Ground state of 4 logarithmic charges on the half-line x > −2 beside 2 fixed charges

4 classical unit charges move on the half-line x > −2, with the pair energy −ln|x − x′|. Each also has the energy U(x) = x − 2 ln|x + 2| − ln|x|, from a uniform field, a charge 2 fixed at −2 and a charge 1 fixed at 0. Find the lowest energy E₀, and how many charges lie on each side of 0.

Bounds, including the cost of any other n, are rounded outwards (lower ones down, upper ones up). Gaps come from the printed bounds.

With the order fixed, and the number n of charges left of 0, every term is convex, so the energy lies above its tangent plane and a stationary point is that sector's minimum. Following Stieltjes, let y = Π(x − x_i). The force on x_i from the other mobile charges is y″/(2y′), and must equal U′ = 1 − 2/(x + 2) − 1/x. So (x² + 2x)y″ + (−2x² + 2x + 4)y′ vanishes at all 4 zeros of y, and is a multiple of y. The leading power fixes the factor as −8x + λ, with λ still free.

Moving −8xy to the left leaves a tridiagonal eigenvalue problem for λ:
1 ↦ 8x
x ↦ 6x² + 2x + 4
x² ↦ 4x³ + 6x² + 12x
x³ ↦ 2x⁴ + 12x³ + 24x²
x⁴ ↦ 20x⁴ + 40x³
The leading minors of λ minus this matrix, by the three-term recursion, are
λ
λ² − 2λ − 32
λ³ − 8λ² − 92λ + 192
λ⁴ − 20λ³ − 92λ² + 1488λ + 768
λ⁵ − 40λ⁴ + 228λ³ + 3968λ² − 21632λ − 30720

The last has 5 real roots. Each gives a y with a different n, as isolating its zeros in interval arithmetic shows, so every sector is covered. Σx and E use the unrounded zeros.
λ | Σx | zeros | n | E, at least
−8.979 | 14.49 | 0.713, 2.126, 4.236, 7.415 | 0 | −9.4255
−1.184 | 10.592 | −1.211, 1.439, 3.582, 6.782 | 1 | −11.155903
6.536 | 6.732 | −1.419, −0.688, 2.779, 6.059 | 2 | −10.3013
16 | 2 | −1.552, −1, −0.391, 4.943 | 3 | −6.7058
27.627 | −3.814 | −1.648, −1.213, −0.707, −0.246 | 4 | 0.2165
Each sector attains its E, so −11.155903 ≤ E₀ ≤ −11.155902, with n = 1. Any other n costs at least 0.85 more. For n = 1, y ≈ x⁴ − 10.59x³ + 24.91x² + 12.54x − 42.36.

Cluster bounds, for comparison. Averaging over all subsets of m charges, E is 12/(m(m − 1)) times the mean energy of a subset in the weaker field tU, with t = (m − 1)/3. The same equation gives a subset's minimum. The last column is the gap per pair, relative to the unit coupling.
m | t | best positions | minimum | factor | lower bound | gap
2 | 1/3 | −1.155, 4.837 | −2.30584 | 6 | −13.836 | 45%
3 | 2/3 | −1.196, 2.177, 6.093 | −6.09720 | 2 | −12.195 | 17%